A bulk donor with Rashba coupling, in a Zeeman field

In effective atomic units, H = ½p² + 1.5(σ_xp_y − σ_yp_x) − ½σ_z − 1/r, with Pauli matrices σ. Enclose E, the lowest level with J_z = L_z + σ_z/2 = −1/2 and odd parity in z, in the 3D continuum.

Bounds, including intermediate ones, are rounded outwards (lower ones down, upper ones up). Gaps and percentages come from the printed numbers.

Without the attraction, H₀ has the lowest band ½p² − √((1.5p_y)² + (1.5p_x)² + 0.5²). At its minimum the spin makes an angle with the field whose cosine is 2/9, and the energy is E₀ = −1.5²/2 − 0.5²/4.5 = −85/72.

Absorbing the coupling into a matrix gauge field costs at most (2.25 + 2.25)/2, so the diamagnetic inequality in z > 0 gives E ≥ −0.125 − 2.25 − 0.5 = −2.875. Giving 0.125p² to the attraction puts its lowest level in this sector, n = 2, at −0.125/0.25. Then the band of H₀ − 0.125p² starts at −1.5²/1.5 − 0.75·0.5²/4.5 = −37/24. Together, E ≥ −2.0417. From above, the trial function r e^(−λr) with nℓ, m, spin = 2p, 0, ↓ has ⟨H⟩ = 0.5λ² − 0.5λ + 0.5, and λ = 0.5 gives E ≤ 0.375.

To prove E ≥ ε, show that H − ε has no negative eigenvalue. For a share t of the kinetic energy, write H − ε = [t(p² + λ²)/2 − 1/r] + W. The bracket is diagonal in the Sturmians, which are Coulomb functions with the common exponent λ and ⟨1/r⟩ = 1. Its entries are tλn − 1, with n = radial nodes + ℓ + 1, so only the first few are negative. If W ≥ 0, then W ≥ WP(PWP)⁻¹PW for any projector P (Aronszajn), and with P on a few Sturmians that leaves a finite matrix. For one function φ, with w = ⟨s, Wφ⟩ on each Sturmian s, the determinant changes sign, so that one negative eigenvalue is lifted, if ⟨φ, Wφ⟩ + Σw²/(tλn − 1) < 0. Sturmians left out of a table have w = 0.

Take t = 0.21, λ = 1.8 and ε = −1.81. Then the band of H₀ − 0.105p² starts at −1.5²/1.58 − 0.79·0.5²/4.5 ≥ −1.46794. That is at least ε + tλ²/2 = −1.4698, so W ≥ 0. For the single Sturmian φ with nℓ, m, spin = 2p, 0, ↓,
  Wφ = [2.844/r + 0.19 + 1.5(σ_xp_y − σ_yp_x) − ½σ_z]φ.
The table has each operator's element between s and φ at λ = 1. By scaling, w is their sum with the weights 0.19/1.8 ≈ 0.10556, 1.5 and −0.5/1.8 ≈ −0.27778, plus 2.844 for s = φ.
s (nℓ, m, spin) | overlap | σ_xp_y − σ_yp_x | σ_z | w | tλn − 1 | w²/(tλn − 1)
2p, 0, ↓ | 2 | 0 | −2 | 3.611 | −0.244 | −53.44
3p, 0, ↓ | −1 | 0 | 1 | −0.3833 | 0.134 | 1.096
3d, −1, ↑ | 0 | −√2 | 0 | −2.121 | 0.134 | 33.57
The last column and ⟨φ, Wφ⟩ = 3.611 add up to −15 < 0. That lifts the bracket's only negative entry, so E ≥ −1.81.

Now P takes all Sturmians with n ≤ N. The upper bound is Rayleigh–Ritz's in the same shells, with its own λ, and both are checked in interval arithmetic.
N | functions | λ | t | lower | upper | gap/binding | seconds, given λ
2 | 1 | 1.8 | 0.21 | −1.81 | 0.4 | 11 | 0.009
3 | 3 | 1.8 | 0.17 | −1.68 | −0.91 | 3.8 | 0.009
4 | 6 | 1.7 | 0.15 | −1.59 | −1.10 | 2.4 | 0.009
6 | 15 | 1.7 | 0.11 | −1.476 | −1.298 | 0.88 | 0.01
8 | 28 | 1.7 | 0.092 | −1.426 | −1.355 | 0.35 | 0.01
11 | 55 | 1.7 | 0.081 | −1.3930 | −1.3781 | 0.074 | 0.01
15 | 105 | 1.7 | 0.077 | −1.38402 | −1.38279 | 0.0061 | 0.02
21 | 210 | 1.7 | 0.077 | −1.383273 | −1.3832532 | 9.8e-5 | 0.06
29 | 406 | 1.7 | 0.077 | −1.383262261 | −1.383262200 | 3.0e-7 | 0.2
The binding energy obeys 0.202706644 ≤ E₀ − E ≤ 0.202706706, and relative gaps use its lower end. The earlier lower bounds fall short of the best upper one by 736% (diamagnetic inequality), 325% (shared kinetic energy) and 211% (one-function projection).

Perturbation theory from −1/8 adds 0.5 at first order, and −2.25 (ℓ = 2) at second order. Its total, −1.875, is below the best lower bound by 243% of the binding energy.

Keeping only the lowest angular momenta, at N = 21 and the same λ, with t searched afresh:
max ℓ | its weight in ψ at N = 29 (uncertified) | lower | upper
1 | 0.0897 | −1.81 | 0.4
2 | 0.2498 | −1.68 | −0.93
3 | 0.1514 | −1.59 | −1.13
4 | 0.2076 | −1.53 | −1.25
5 | 0.0922 | −1.473 | −1.311

The best Ritz function's moments (uncertified), with the first trial's in brackets, are ⟨1/r⟩ ≈ 0.374 (0.250), ⟨r⟩ ≈ 3.37 (5.00), ⟨σ_xp_y − σ_yp_x⟩ ≈ −1.45 (0) and ⟨σ_z⟩ ≈ 0.218 (−1.00).

Varying the Zeeman field:
Zeeman field | E₀ | binding at least | at most
0 | −1.125 | 0.20636 | 0.20637
0.25 | −41/36 | 0.20415 | 0.20416
0.5 | −85/72 | 0.20270 | 0.20271
1 | −97/72 | 0.20105 | 0.20106
2 | −145/72 | 0.18071 | 0.18073

The sector's lowest level of H + gσ_z is concave in g, and its slope is the mean ⟨σ_z⟩. So the chords between lower bounds at ±g and E ≤ −1.383262200 enclose that mean.
g | lower at g | lower at −g | mean ≥ | ≤
0.1 | −1.363766301 | −1.407287219 | 0.194 | 0.241
0.01 | −1.381108594 | −1.385461219 | 0.2153 | 0.2200
0.002 | −1.382827904 | −1.383698430 | 0.21714 | 0.21812